Three bosons in a double well, in one dimension

Three bosons (ħ = m = 1) move in the continuum on the whole line, in the potential v(x) = −6/cosh²(x + 1) − 5/cosh²(x − 1). They have the Rydberg-dressed repulsion w(r) = 1/[1 + r⁶]. E is the lowest level, and E′ the second level.

Bounds, including those on v and orbital energies, are rounded outwards (lower ones down, upper ones up). Gaps come from the printed numbers.

Cutting the line at ±5 with Neumann conditions can only lower E, and v ≥ −0.009 outside. With one, two or three particles out there, their repulsion dropped and the rest bounded as below, the energy is at least −9.675 − 0.009 = −9.684, −5.154 − 2 × 0.009 = −5.172 or −3 × 0.009 = −0.027. So a lower bound for |x| < 5 holds on the whole line, up to −9.684.

Inside the cuts, orbitals 1 to 3 have energies of at least −5.154, −4.229, −2.703. Dropping w gives E ≥ −3 × 5.154 = −15.462.

A preliminary trial state gives E ≤ −13.69. Bazley's inequality w ≥ P[P(w + c)⁻¹P]⁻¹P − c holds for any projection P and shift c > 0. If P keeps the orbital products with energy under the cutoff −13.69 + 3c, all others stay at or above −13.69, and a finite matrix gives the bound. Projected singly, the pairs in the orbitals (1,1,1), even or odd under exchange, would trade means for harmonic means:
pair | number | ⟨w⟩ | 1/⟨1/(w + 0.02)⟩ − 0.02
(1,1) even | 3 | 0.727 | 0.220
First order is about −15.462 + 3 × 0.727 ≈ −13.281. The cutoff −13.63 keeps two states and gives −14.599. The best trial state's main configurations in the first eight orbitals have these uncertified weights.
orbitals | energy | in that matrix's lowest state | in the best trial state
(1,1,1) | −3 × 5.154 = −15.462 | 0.6665 | 0.6964
(1,1,2) | −2 × 5.154 − 4.229 = −14.537 | 0.3335 | 0.2342
(1,1,3) | −2 × 5.154 − 2.703 = −13.011 | left out | 0.0361
(1,2,2) | −5.154 − 2 × 4.229 = −13.612 | left out | 0.0285
(1,2,3) | −5.154 − 4.229 − 2.703 = −12.086 | left out | 0.0024
(2,2,2) | −3 × 4.229 = −12.687 | left out | 0.0009
(1,3,3) | −5.154 − 2 × 2.703 = −10.560 | left out | 0.0007
all others | – | under 0.0005 | 0.0008

Rayleigh–Ritz with walls at ±5 gives upper bounds, and gaps are relative to w's effect, 1.77.
c | cutoff | Neumann states | lower | upper | gap | time
0.02 | −13.63 | 2 | −14.60 | −13.52 | 61% | 30 ms
0.7 | −11.59 | 7 | −13.763 | −13.686 | 4.4% | 30 ms
1.5 | −9.19 | 19 | −13.704 | −13.690 | 0.79% | 30 ms
3 | −4.69 | 77 | −13.6964 | −13.6921 | 0.24% | 30 ms
5 | 1.31 | 271 | −13.6943 | −13.6924 | 0.11% | 60 ms
10 | 16.31 | 1106 | −13.692985 | −13.692884 | 0.0057% | 0.55 s
With fewer states, Neumann cuts at ±2 give −14.013 inside and −12.423 outside, and walls there give −13.404. Neumann cuts at ±3 give −13.696 inside and −10.106 outside, and walls there give −13.690. Altogether −13.692985 ≤ E ≤ −13.692884.

The same method encloses the other states.
state | bound without w (inside the cuts) | main orbitals and weight | lower | upper | minus E
second level | −14.537 | (1,1,2), 64% | −12.68116 | −12.68101 | [1.011724, 1.011975]
third level | −13.612 | (1,2,2), 71% | −12.14482 | −12.14467 | [1.548064, 1.548315]

Other repulsions give:
w | E | E′ − E
0.1/[1 + r⁶] | [−15.24697, −15.24695] | [0.89327, 0.89331]
0.25/[1 + r⁶] | [−14.94002, −14.93995] | [0.86158, 0.86172]
0.5/[1 + r⁶] | [−14.47250, −14.47226] | [0.86029, 0.86076]
1.5/[1 + r⁶] | [−13.0527, −13.0516] | [1.1381, 1.1405]